A lower bound from overlapping impurity models for a 12-site piece of the triangular lattice in the attractive Hubbard model

The sites, with one orbital each, lie on a triangular grid:

     1       2
   3   4   5   6
 7   8       9  10
      11  12

The 18 nearest-neighbour bonds are 3–4–5–6, 7–8, 9–10, 11–12, 1–3, 1–4, 2–5, 2–6, 3–7, 3–8, 4–8, 5–9, 6–9, 6–10, 8–11 and 9–12. The Hamiltonian is H = −t Σ hᵢⱼ + Σ εᵢnᵢ + U Σ nᵢ↑nᵢ↓, where hᵢⱼ = Σσ (c†ᵢσ cⱼσ + h.c.) hops along a bond. Here t = 1 and U = −2, so energies are in units of t. The site energy εᵢ is −2 on sites 8 and 9, and 0 elsewhere.

We bound E₀, the lowest energy of this finite lattice model with 11 electrons, by writing H as small impurity models plus free electrons.

Bounds are rounded outwards (lower ones down, upper ones up, after a tiny safety margin that can shift even round values). Gaps and their percentages come from the printed numbers.

The one-electron levels are −3.971, −3.630, −1.691, −1.069, −0.686, 0 (twice), 0.901, 1.216, 1.447, 1.483 and 2, so 11 free electrons leave an open shell, with one in the two orbitals at 0. The best determinant found gives −27.836 and a Lanczos vector of spin 1/2 over 731,808 determinants gives E₀ ≤ −28.400. The difference, 0.564, serves as the correlation energy.

Let P be the spin-summed density matrix of free electrons at a temperature τ. For τ = 0.5, the best of seven tried for single sites, the chemical potential is −0.23 and the occupations, each rounded from its full value, are over 1.99 (×2), 1.90, 1.69, 1.43, 0.77 (×2), 0.19, 0.11, 0.07, 0.06 and 0.02. In P, site i is tied to just one other orbital, its bath fᵢ ∝ Σ Pᵢⱼcⱼ over j ≠ i. Since −2n↑n↓ = −(n − 1)² − (n − 1), we take from H, for each site, the two-orbital piece −(nᵢ − 1)² − vΣσ(c†ᵢσfᵢσ + h.c.) + a(nᵢ − 1) + b(Σσ f†ᵢσfᵢσ − 1), with fᵢ normalized. What remains has no interaction, and the lowest energies of all the parts add up to a lower bound, although the fᵢ overlap. A piece's lowest energy is taken over all electron numbers. Below, fᵢ is row i of 100P, rounded and without its smallest entries, for the first of the equivalent sites; v, a and b are tuned; and the slack is the piece's mean in the symmetry-averaged trial state less its bound.

sites | fᵢ ∝ | v | a | b | energy ≥ | slack
1, 2 | 53c₄ + 51c₃ − 20c₈ − 8c₂ − 8c₁₁ − 7c₇ − 6c₆ + 4c₁₂ + 3c₅ | 0.45 | 0.1 | 0.06 | −1.5318 | 0.085
3, 6 | 51c₁ + 41c₇ + 40c₄ + 26c₈ − 11c₁₁ − 6c₂ − 4c₁₂ − 3c₆ | 0.53 | 0.13 | −0.01 | −1.6923 | 0.140
4, 5 | 53c₁ + 40c₃ + 39c₅ + 24c₈ − 10c₇ − 10c₁₀ − 5c₁₂ − 4c₁₁ + 3c₂ | 0.47 | 0.08 | 0.02 | −1.5694 | 0.138
7, 10 | 41c₃ + 39c₈ − 10c₄ − 10c₅ − 9c₁₁ − 7c₁ − 7c₁₂ + 4c₉ + 3c₁₀ | 0.3 | 0.2 | 0.11 | −1.3101 | 0.135
8, 9 | 44c₁₁ + 39c₇ + 26c₃ + 24c₄ − 20c₁ − 5c₉ + 4c₁₀ | 0.54 | −0.66 | −0.21 | −1.8701 | 0.049
11, 12 | 59c₁₂ + 44c₈ − 11c₃ − 9c₇ − 8c₁ − 7c₁₀ − 5c₅ + 4c₂ − 4c₄ − 4c₆ | 0.41 | 0.01 | −0.03 | −1.4631 | 0.101

The 12 pieces add up to at least −18.8736. H's one-body matrix less theirs has eigenvalues e = −2.593, −2.278, −0.534, −0.171, −0.169, −0.166, −0.165, 0.101, 0.306, 0.461, 0.565 and 1.041, and the remainder is Σ e(n − 1) over those orbitals, plus Σεᵢ + (U/2)(11 − 12) = −3. With 11 electrons Σ e(n − 1) is at least −8.055, so E₀ ≥ −3 − 8.055 − 18.8736 = −29.9286. The 12 pieces' slacks add up to 1.296, which is 85% of the 1.5286 between this and the upper bound.

With P unrounded, τ sets how far the baths reach. A piece can also be a bond with its baths (orthogonalized to it and each other), any one-body terms and tuned shares of U. Each bound is found and verified in about 0.2 s for sites and 1.2 s for bonds, and gaps are shares of the correlation energy.

τ | neighbours' share of Σ Pᵢⱼ², i ≠ j | E₀ ≥ from 12 sites | gap | E₀ ≥ from 18 bonds | gap
0.1 | 84% | −30.110 | 303% | −29.350 | 168%
0.2 | 86% | −30.006 | 285% | −29.317 | 163%
0.3 | 89% | −29.892 | 265% | −29.271 | 154%
0.5 | 93% | −29.870 | 261% | −29.221 | 146%
0.7 | 96% | −29.999 | 284% | −29.239 | 149%
1 | 98% | −30.152 | 311% | −29.288 | 157%
2 | 99.9% | −30.322 | 341% | −29.373 | 173%

Without baths, the bounds and gaps are −33.094 (832%) for sites, −31.773 (598%) for bonds, −30.586 (388%) for triples and −29.841 (255%) for connected sets of four. At best, −29.221 ≤ E₀ ≤ −28.400. At other U, the best of those temperatures give:

U | best determinant | E₀ ≤ | τ | E₀ ≥ from sites | gap | τ | E₀ ≥ from bonds | gap
−0.5 | −23.4880 | −23.5264 | 0.1 | −23.8785 | 917% | 0.1 | −23.7254 | 518%
−1 | −24.908 | −25.058 | 0.2 | −25.811 | 502% | 0.2 | −25.476 | 279%
−4 | −34.673 | −36.046 | 0.7 | −38.712 | 194% | 1 | −37.597 | 113%
−8 | −52.526 | −53.724 | 1 | −58.108 | 366% | 2 | −56.623 | 242%